CH₃ torsion in 2-methylquinoline: the A–E splitting

The CH₃ group of 2-methylquinoline (SMILES Cc1ccc2ccccc2n1) turns about its C–C bond. In cm⁻¹, on 2π-periodic functions,

H = −5.34 d²/dφ² + V, V = 101(1 − cos 3φ)/2 − 12(1 − cos 6φ)/2.

V was fitted to MP2/def2-TZVP energies along a relaxed scan, and F = 5.34 comes from the reduced moment of inertia; the rounded numbers define H.

H mixes the waves exp(imφ) only within a class of m modulo 3. Let E_A and E_E be the lowest levels for m ≡ 0 and m ≡ 1, and bound δ = E_E − E_A. All claims are about this model, not about experiment.

Bounds, including derived ones, are rounded outwards (lower ones down, upper ones up). Widths, ratios and the difference of two Ritz values come from the printed numbers.

With c = cos 3φ, V = 38.5 − 50.5c + 12c² ≥ 0. The positive function exp(bc) has local energy Hψ/ψ = V + 48.06(bc − b²(1 − c²)). At b = 0.48 that is 27.42698 − 27.4312c + 23.07302c², least at c = 0.594, so by Barta's inequality both levels are at least 19.27.

In plane waves the diagonal is 5.34m² + 44.5, and m is coupled to m ± 3 by −25.25 and to m ± 6 by 3. For E_E keep the 3 waves m = −2, 1, 4, whose diagonal entries are 65.86, 49.84, 129.94. The lowest eigenvector of this block is about (0.532, 0.825, 0.188), and gives E_E ≤ 27.79.

Since V ≥ 0 and E_E ≤ 27.8, on the omitted waves H − E_E is at least the diagonal matrix 5.34m² − 27.8, which is 105.7 at m = −5, 233.86 at m = 7, 313.96 at m = −8 and 506.2 at m = 10, and larger beyond. Eliminating them (a Schur complement) therefore takes at most Σₘ H_am H_mb/(5.34m² − 27.8) from the block, as a matrix in a and b. The corners lose 25.25²/105.7 + 3²/313.96 = 6.0605 at m = −2 and 25.25²/233.86 + 3²/506.2 = 2.7440 at m = 4; the off-diagonal entries beside them lose −0.717 and −0.324, and the diagonal loses 0.124 at m = 1. With 26.50 subtracted from its diagonal, the lowered block has the positive pivots 33.30, 5.141, 0.064. So E_E ≥ 26.50.

Keeping more waves of least |m| in each class gives:

waves | E_A | E_E | δ | width/final δ | time
1 | [−314, 45] | ≤ 49.9 | no bound | – | 2 ms
3 | [25.748, 26.134] | [26.50, 27.79] | [0.3, 2.1] | 1.7 | 6 ms
5 | [25.83676, 25.83727] | [26.91632, 26.91691] | [1.0790, 1.0802] | 0.0011 | 20 ms
7 | [25.836807, 25.836834] | [26.916393, 26.916469] | [1.07955, 1.07967] | 0.00011 | 30 ms

With 1 wave the omitted floor, 21.36 at |m| = 2, is not above the rounded upper bound 49.9, so E_E has no Schur bound. Barta's bound misses E_A by 6.6, or 6.1 times δ, and the Schur bound overtakes it with 3 waves. The two levels' brackets separate with 3 waves. The difference of two Ritz values is no bound: with 1 wave it is 4.9. For 2-methylquinoline the splitting is 32.364 to 32.368 GHz, 0.202 of the free rotor's value 5.34 cm⁻¹.

Changing one thing at a time:

change | waves | E_A | δ | lower end/1.07955
CD₃ (F = 2.71) | 9 | [18.942, 18.943] | [0.1080, 0.1081] | 0.100
CT₃ (F = 1.84) | 11 | [15.628, 15.629] | [0.01978, 0.01979] | 0.0183
cos 6φ term dropped | 7 | [30.801, 30.802] | [0.987719, 0.987775] | 0.915
coefficient 101 lowered to 86 | 7 | [22.689, 22.690] | [1.441, 1.442] | 1.33
coefficient 101 raised to 120 | 9 | [29.427, 29.428] | [0.7545, 0.7546] | 0.699

Without the term in cos 6φ H is Mathieu's operator with q = 101/48.06 ≈ 2.10154. The deep-well formula 288.36·√(2/π)·q^(3/4)·exp(−4√q) gives 1.217, which is 1.23 times the certified 0.987719.

Gaps and ratios use the printed bounds unless stated. Intermediate decimals and uncertified values are each rounded from full precision. The final splitting is the row with 7 waves.